Consistent marginals for the spin-1 Heisenberg J₁–J₂ chain with a Dzyaloshinskii–Moriya term

Each site n ∈ ℤ has a spin Sₙ of length 1 (ħ = 1), and

H = Σₙ [Sₙ·Sₙ₊₁ + Sₙ·Sₙ₊₂ + SᶻₙSˣₙ₊₁ − SˣₙSᶻₙ₊₁].

Bound the ground-state energy per site, e, by requiring a cluster's density matrix to look translation invariant.

Gaps and percentages come from the printed, rounded numbers, unless stated otherwise.

On S₁…S₄, sharing each term equally among its copies gives

K = (1/3) (S₁·S₂ + S₂·S₃ + S₃·S₄ + Sᶻ₁Sˣ₂ − Sˣ₁Sᶻ₂ + Sᶻ₂Sˣ₃ − Sˣ₂Sᶻ₃ + Sᶻ₃Sˣ₄ − Sˣ₃Sᶻ₄) + (1/2) (S₁·S₃ + S₂·S₄),

whose translates add up to H. The lowest of the 81 levels of K is −2.88062. So e ≥ −2.8807 (bounds are verified and rounded outwards). Averaged over translations, the true state has the same reduced density matrix (marginal) on S₁S₂S₃ and S₂S₃S₄, and minimizing ⟨K⟩ under that condition raises the bound to −2.7955. To see what matters, each row below requires one more operator to have the same mean on all its copies in the cluster. Each was picked for its gain and simplicity, from up to 13 tried at that step. Any last rows that gained almost nothing are left out.

operator | copies' means in the previous optimal density matrix | e ≥ | part of the full gain so far | lost if only this row is dropped (from unrounded values)
Sₙ·Sₙ₊₁ | −0.72, 0.14, −0.72 | −2.8104 | 83% | 84%
SᶻₙSˣₙ₊₁ − SˣₙSᶻₙ₊₁ | −1.059, −1.015, −1.059 | −2.8073 | 86% | 7%
(Sᶻₙ)²(Sᶻₙ₊₁)² | 0.507, 0.478, 0.507 | −2.8037 | 90% | 8%
(Sˣₙ)² | 0.759, 0.719, 0.719, 0.759 | −2.7975 | 98% | 7%

The multipliers of these conditions add terms that cancel between translates. Rounded, they give the certificate

K′ = 0.25 S₁·S₂ + 0.5 S₂·S₃ + 0.25 S₃·S₄ + 0.5 S₁·S₃ + 0.5 S₂·S₄ + 0.25 (Sᶻ₁Sˣ₂ − Sˣ₁Sᶻ₂) + 0.5 (Sᶻ₂Sˣ₃ − Sˣ₂Sᶻ₃) + 0.25 (Sᶻ₃Sˣ₄ − Sˣ₃Sᶻ₄) + 0.25 (Sᶻ₁)²(Sᶻ₂)² − 0.5 (Sᶻ₂)²(Sᶻ₃)² + 0.25 (Sᶻ₃)²(Sᶻ₄)² + 0.25 (Sˣ₁)² − 0.25 (Sˣ₂)² − 0.25 (Sˣ₃)² + 0.25 (Sˣ₄)².

The lowest of the 81 levels of K′ is −2.8007. So e ≥ −2.8007. The last row's −2.7975 uses the multipliers before rounding, and the full −2.7955 uses all the conditions, in separate certificates.

Matrix-product states of bond dimension χ give e ≤ −2.257 (χ = 2), −2.395 (χ = 4), −2.430 (χ = 8), −2.451 (χ = 16) and −2.453 (χ = 32). The best product state found has −2.100, so the correlation energy is about 0.353. The table's three lower bounds impose no condition, equal means for the terms of H, and equal marginals. The gap from the third to −2.453 is given relative to the correlation energy.

cluster | states | no condition | terms of H | marginals | gap | time
S₁S₂S₃ | 27 | −3.072 | −3.072 | −3.048 | 169% | 0.03 s
S₁…S₄ | 81 | −2.8807 | −2.8073 | −2.7955 | 97% | 0.1 s

Hence −2.7955 ≤ e ≤ −2.453. The lower bound comes from the marginals on S₁…S₄, by a separate certificate that is not printed. On S₁…S₄, operators outside H close 3% of the gap left at −2.8073.

uncertified mean | optimum on 4 spins | trial state
Sₙ·Sₙ₊₁ | −0.297 | −0.358
Sₙ·Sₙ₊₂ | −1.464 | −1.051
SᶻₙSˣₙ₊₁ − SˣₙSᶻₙ₊₁ | −1.035 | −1.044
(Sᶻₙ)²(Sᶻₙ₊₁)² | 0.499 | 0.506
(Sˣₙ)² | 0.734 | 0.739

The optimum has entropy under 0.01 bits on S₁…S₄ but 1.53 on S₁S₂S₃, a drop that no translation-invariant state can have.

With coefficient g on O = SᶻₙSˣₙ₊₁ − SˣₙSᶻₙ₊₁, equal marginals within S₁…S₄ and freshly optimized trial states with χ ≤ 16 give:

g | e ≥ | e ≤ | product state | gap | ⟨O⟩ at the optimum | in the trial state
0.25 | −2.104 | −1.698 | −1.368 | 123% | −0.689 | −0.920
0.5 | −2.306 | −1.939 | −1.611 | 112% | −0.896 | −0.993
1 | −2.7955 | −2.451 | −2.100 | 98% | −1.035 | −1.045
1.5 | −3.328 | −2.979 | −2.591 | 90% | −1.085 | −1.067
2 | −3.877 | −3.515 | −3.083 | 84% | −1.111 | −1.079